Quantum Max Cut on a graph with 10 vertices and 12 edges

On 10 qubits, hᵢⱼ = (1 − SWAPᵢⱼ)/2 projects on a singlet. Bound the top eigenvalue λ of Σ hᵢⱼ over the 12 edges 1–2, 1–10, 2–3, 3–4, 3–5, 4–5, 5–6, 6–7, 7–8, 8–9, 8–10, 9–10.

Bounds are rounded outwards (lower ones down, upper ones up). Percentages come from the printed bounds, and the share of λ that the matching achieves is rounded down.

Any state's score bounds λ from below. A maximum cut, {1,3,4,6,8,9} | {2,5,7,10}, misses 3–4, 8–9, and scores 10/2 as a product state. Singlets on the matching 1–10, 2–3, 4–5, 6–7, 8–9 leave 1/4 on the other edges, and score 5 + 7/4 = 6.75.

From above, a star of d edges has Σh ≤ (d+1)/2, so the positive parts of 2⟨h⟩ − 1 form a fractional matching. Its dual, yᵢ + yⱼ ≥ 1 with y = 1/2 on every vertex, gives λ ≤ (12 + 5)/2 = 8.5.

Squares of Hermitian operators are nonnegative, and expand by h² = h and {hᵢⱼ, hᵢₖ} = (hᵢⱼ + hᵢₖ − hⱼₖ)/2. Images are under the 4 symmetries generated by (1 2)(3 10)(4 9)(5 8)(6 7) and (1 6)(2 7)(3 8)(4 9)(5 10).
  (4 − 2h₁,₂ − 3h₁,₁₀)² = 16 − 9h₁,₂ − 12h₁,₁₀ − 3h₂,₁₀, weight 7, 4 images
  (4 − 3h₁,₁₀ − h₈,₁₀ − 2h₉,₁₀)² = 16 − 10.5h₁,₁₀ − 4.5h₈,₁₀ − 8h₉,₁₀ − 1.5h₁,₈ − 3h₁,₉ − h₈,₉, weight 4, 4 images
  (3 − 2(h₃,₄ + h₃,₅ + h₄,₅))² = 9 − 6(h₃,₄ + h₃,₅ + h₄,₅), weight 15, 2 images
The weighted sum is ≥ 0, with constant 4×7×16 + 4×4×16 + 2×15×9 = 974. Dropping non-edges, each coefficient of −h should reach 126:
  1–2, 6–7: 2×7×9 = 126
  1–10, 2–3, 5–6, 7–8: 7×12 + 4×10.5 = 126
  3–4, 4–5, 8–9, 9–10: 4×8 + 4×1 + 15×6 = 126
  3–5, 8–10: 2×4×4.5 + 15×6 = 126
So λ ≤ 974/126 < 7.7302.

Diagonalization certifies 7.23862 ≤ λ ≤ 7.23863. Measured from the lower end, the stars are 17% off and these squares 6.8%. At level k of a hierarchy, a semidefinite program finds the best sum of squares of degree-k polynomials in Paulis or swaps:
  Pauli level 1 (15 moments): λ ≤ 9.7501, 35% off
  swap level 1 (193 moments): λ ≤ 7.3579, 1.6% off
  Pauli level 2 (193 moments, 0.1 s): λ ≤ 7.2570, 0.25% off
  swap level 1 plus products of two edges (460 moments, 0.3 s): λ ≤ 7.23863, <0.001% off

Uncertified ⟨h⟩ at swap level 1 (in brackets, the top eigenstate), for one edge of each symmetry class: 0.63 (0.64) on 1–2, 0.79 (0.77) on 1–10, 0.58 (0.61) on 3–4, 0.30 (0.22) on 3–5.

Total spin 5 scores 0. For each lower total spin S, the top eigenvalue, and its bound from swap level 1 with ⟨hS²⟩ = S(S+1)⟨h⟩ imposed:
  S = 4, irrep [9,1], dimension 10 − 1 = 9: x/2 ≈ 2.309, where x² − 7x + 11 = 0; bound 2.408
  S = 3, irrep [8,2], dimension 45 − 10 = 35: 4.473; bound 4.657
  S = 2, irrep [7,3], dimension 120 − 45 = 75: 6.033; bound 6.296
  S = 1, irrep [6,4], dimension 210 − 120 = 90: 6.963; bound 7.215
  S = 0, irrep [5,5], dimension 252 − 210 = 42: 7.239; bound 7.341
Only S = 0 has a bound reaching λ.

By the printed squares alone, the matching achieves 6.75/7.7302 ≥ 87.3% of λ.